14 s and d bosons between the U(5), O(6) and SU(3) limits: the lowest L = 2 level

In the interacting boson model of a nucleus, 14 bosons occupy one s and five d states. With n_d the number of d bosons, d̃_m = (−1)^m d_(−m) and T_k = [d† × d̃] coupled to rank k,
H = 50 n_d − Q·Q, Q = d†s + s†d̃ − 0.2 (√7/2) T₂,
in units of the quadrupole strength. Bound E, the lowest energy with angular momentum L = 2.

After allowing for any numerical error, bounds are rounded outwards (lower ones down, upper ones up), and gaps come from the printed numbers. In the pair matrices, diagonal elements are rounded down, and the others away from zero.

Q = 0.8 Q′ + 0.2 Q″ mixes generators of O(6) and SU(3), so Q·Q = 0.8 Q′·Q′ + 0.2 Q″·Q″ − 0.28 T₂·T₂. In the labels σ of O(6) and τ of O(5), Q′·Q′ = σ(σ + 4) − τ(τ + 3), while Q″·Q″ = C/2 − 3L(L + 1)/8 with the SU(3) Casimir C = λ² + μ² + λμ + 3λ + 3μ, and T₂·T₂ = [4n_d(n_d + 5) − 4τ(τ + 3) + L(L + 1)]/14. So at L = 2, H = f − 0.8 σ(σ + 4) − 0.1 C, with f = 50.4 n_d + 0.08 n_d² + 0.72 τ(τ + 3) + 0.57, and E is at least the sum of the parts' minima. This L allows τ = 1, 2, 4, 5, 7, … with n_d = τ, τ + 2, …, and f is least at n_d = 1, τ = 1. With σ ≤ 14 and C ≤ 28·31 (at λ = 28, μ = 0), E ≥ 53.93 − 201.6 − 86.8 ≥ −234.47. The first two parts both conserve τ, and together are tridiagonal in n_d, since σ(σ + 4) = 14·18 − P†P with P = d̃·d̃ − s². At τ = 1 the diagonal is (−22.87, 52.97, 142.25, 244.97, 361.13, 490.73, 633.77) and the off-diagonal −0.8·(√2184, √3960, √4752, √4368, √3000, √1224), with no eigenvalue below −40.61. Next, τ = 2 has none below −4.68, τ = 4 none below 79.15 and τ = 5 none below 126.51, nor do the remaining τ. So E ≥ −40.61 − 86.8 ≥ −127.41.

H is also a sum over 91 pairs, once one-body terms are shared among 13 partners. On the pair states (s², d²) of spin 0, (sd, d²) of spin 2 and d² of spin 4, the pair Hamiltonian, rounded so that its lowest eigenvalues can only fall, is [−0.7693, −4.4722; −4.4722, 7.3876], [1.3792, 0.7484; 0.7484, 7.5576] and 7.4876, with lowest eigenvalues ≥ −2.7435, 1.2898 and 7.4876. So E ≥ 91·(−2.7435) ≥ −249.66. Fixing ⟨L·L⟩ = 6 gives −152.22. That optimum is no state, since its unrounded moments give ⟨|d†s − s†d̃|²⟩ ≈ −94 and ⟨T₃·T₃⟩ ≈ −7.7.

Squares of one-body operators can't be negative, so they can be subtracted from H first, as can any multiple of L·L − 6, which vanishes in this sector. The best choice, rounded, is O₁†·O₁ + 0.934 (L·L − 6), with O₁ = −0.51 d†s + 1.25 s†d̃ + 0.14 (√7/2) T₂. The pair matrices become [−0.9078, −1.6212; −1.6212, 17.4808], [−1.0358, 0.5546; 0.5546, 12.1301] and −1.0502, with lowest eigenvalues ≥ −1.0497, −1.0592 and −1.0502. So E ≥ 91·(−1.0592) ≥ −96.39. Unrounded, the bound is −95.62. Reoptimized, it falls to −120.24 without the squares of rank 2, while any other one kind can be left out to these digits.

The lowest L = 2 states of the three symmetry limits, and diagonalization (564 states), give upper bounds. The relaxations' moments are uncertified.
source | bound on E | ⟨n_d⟩ | ⟨n_d²⟩ | ⟨Q·Q⟩
U(5) vibrator | ≤ −42.06 | 1.00 | 1.00 | 92.07
O(6) γ-soft rotor | ≤ 60.59 | 6.20 | 42.23 | 249.41
SU(3) rotor | ≤ 206.30 | 9.02 | 84.75 | 244.94
diagonalization | ≤ −72.90 | 1.79 | 4.63 | 162.54
with squares (40 ms) | ≥ −95.62 | 1.11 | 4.08 | 151.36
pairs and L·L (20 ms) | ≥ −152.22 | 1.43 | 20.06 | 223.86
So −95.62 ≤ E ≤ −72.90, with the lower bound from the unrounded squares, which aren't printed. Relative to the quadrupole energy 162.54, the gaps are 99% for the separate Casimirs, 34% for the tridiagonal bound, 49% for pairs with ⟨L·L⟩ fixed and 14% with squares. Those last two fix only the mean of L·L, and mixing 3/406 of the true L = 28 level into the L = 0 one meets that at the energy (3/406)·681.38 + (403/406)·(−99.20) ≈ −93.43, which no positivity condition could exclude.

Two lower bounds and the upper bound, for even L up to 8:
L | tridiagonal | with squares | E ≤
0 | −159.33 | −100.49 | −99.20
2 | −127.41 | −95.62 | −72.90
4 | −90.15 | −82.53 | −40.66
6 | −48.04 | −61.94 | −3.10
8 | −1.38 | −33.84 | 39.32
E(2) − E(0) lies between 3.58 and 27.59, and the ratio [E(4) − E(0)]/[E(2) − E(0)] between 0.63 and 16.36.